Temple's bound with a proved gap for a nine-site piece of the triangular lattice in the Hubbard model

The sites, with one orbital each, lie on a triangular grid:

 1   2   3
   4   5   6   7
         8   9

The 15 nearest-neighbour bonds are 1–2–3, 4–5–6–7, 8–9, 1–4, 2–4, 2–5, 3–5, 3–6, 5–8, 6–8, 6–9 and 7–9. The Hamiltonian is H = −t Σ hᵢⱼ + U Σ nᵢ↑nᵢ↓, where hᵢⱼ = Σσ (c†ᵢσ cⱼσ + h.c.) hops along a bond. Here t = 1 and U = 2, so energies are in units of t.

With six electrons and total spin 1, this finite lattice model has 3,402 multiplets, with energies E₀ ≤ E₁ ≤ …. We bound E₀ from both sides, using only products of the Hamiltonian with vectors.

Bounds are rounded outwards: lower ones (including Temple's ρ) down, and upper ones (the mean energies) up. Differences and percentages come from the printed numbers.

Temple's inequality says that a state with mean energy m and variance σ² gives E₀ ≥ m − σ²/(ρ − m), provided that m < ρ ≤ E₁. It follows from ⟨(H − E₀)(H − ρ)⟩ ≥ 0. A Ritz value for E₁ is an upper bound, so it can't serve as ρ. But the repulsion is positive, so no level Eⱼ falls as U grows, and at U = 0 all are known. The one-electron levels are −3.6407, −2.2977, −0.7332, −0.2069, 0.6086, 1, 1.3451, 1.9250 and 2. Listing their occupations from the lowest up, the free triplets begin:

level | occupations | energy
E₀ | 2211 | −12.8169
E₁ | 22101 | −12.0014
E₂ | 221001 | −11.6100
E₃ | 22011 | −11.4751
E₄ | 2210001 | −11.2649
E₅ | 2121 | −11.2524
E₆ | 220101 | −11.0837
E₇ | 2201001 | −10.7386

The free E₁ gives ρ = −12.002, but at U = 2 the best trial state has m = −11.394357, which is above it. So start from E₇ ≥ −10.739 and raise U in steps, with the start and the steps planned from the numerical low spectrum up to the final U. Eⱼ ≥ x means that at most j levels lie below x, so finding i of them in a window under x leaves at most j − i below the window, there and at all larger U. Residuals verify each value to 10⁻⁴ (0.1 s in all, without the planning).

U | known | eigenvalues found below that | conclusion
0.35 | E₇ ≥ −10.739 | −10.76791 | E₆ ≥ −10.769
0.55 | E₆ ≥ −10.769 | −10.7919, −10.8101 | E₄ ≥ −10.811
0.8 | E₄ ≥ −10.811 | −10.8404, −10.9208 | E₂ ≥ −10.921
1.4 | E₂ ≥ −10.921 | −10.9359 | E₁ ≥ −10.936

So ρ = −10.936 is valid at U = 2, whereas such a chain from E₄ or E₆ is estimated to end near −11.47 or −11.28. The trial states are Lanczos vectors grown from the free ground triplet, which has Σ⟨nᵢ↑nᵢ↓⟩ = 0.0684 + 0.1089 + 0.0749 + 0.0915 + 0.1006 + 0.1120 + 0.0826 + 0.1098 + 0.0958 = 0.8445, and so m ≈ −12.8169 + 2×0.8445. The tridiagonal matrix begins with −11.13, −3.59, −1.47, 0.69, −1.00 on its diagonal and 1.35, 2.65, 4.46, 5.27 beside it. Lehmann's bound is Temple's for the vector of the same Krylov space that makes it highest. Widths are shares of the 0.266 that m gains in all.

Lanczos steps | m ≥ E₀ | σ² | ρ − m | Temple | width | Lehmann | width
0 | −11.128 | 1.83 | 0.192 | −20.7 | 3598% | −20.7 | 3598%
1 | −11.363 | 0.206 | 0.427 | −11.85 | 183% | −11.80 | 164%
2 | −11.386 | 0.0495 | 0.450 | −11.50 | 43% | −11.473 | 33%
3 | −11.391 | 0.0140 | 0.455 | −11.422 | 12% | −11.414 | 8.6%
4 | −11.3929 | 0.00587 | 0.4569 | −11.406 | 4.9% | −11.4009 | 3.0%
6 | −11.39405 | 0.00105 | 0.45805 | −11.3964 | 0.88% | −11.3954 | 0.51%
8 | −11.39427 | 0.000281 | 0.45827 | −11.39489 | 0.23% | −11.39455 | 0.11%
10 | −11.394337 | 0.000103 | 0.458337 | −11.39457 | 0.088% | −11.394417 | 0.030%
12 | −11.394357 | 0.000020 | 0.458357 | −11.394401 | 0.017% | −11.394378 | 0.0079%

Taking E₀ ≈ −11.394357, after one step the upper bound is off by 0.031 and Temple's by 0.46. The inequality allows the admixed states to sit at ρ, 0.458 above E₀, while their typical excitation energy σ²/(m − E₀) is 0.206/0.031 ≈ 6.6. The numerical E₁ ≈ −10.565 in place of ρ would narrow Temple's last bracket by a factor of 1.81. Temple's last bound is −11.394401, and Lehmann's best gives −11.394378 ≤ E₀ ≤ −11.394357. This triplet is nondegenerate, with the next at least 0.458357 higher.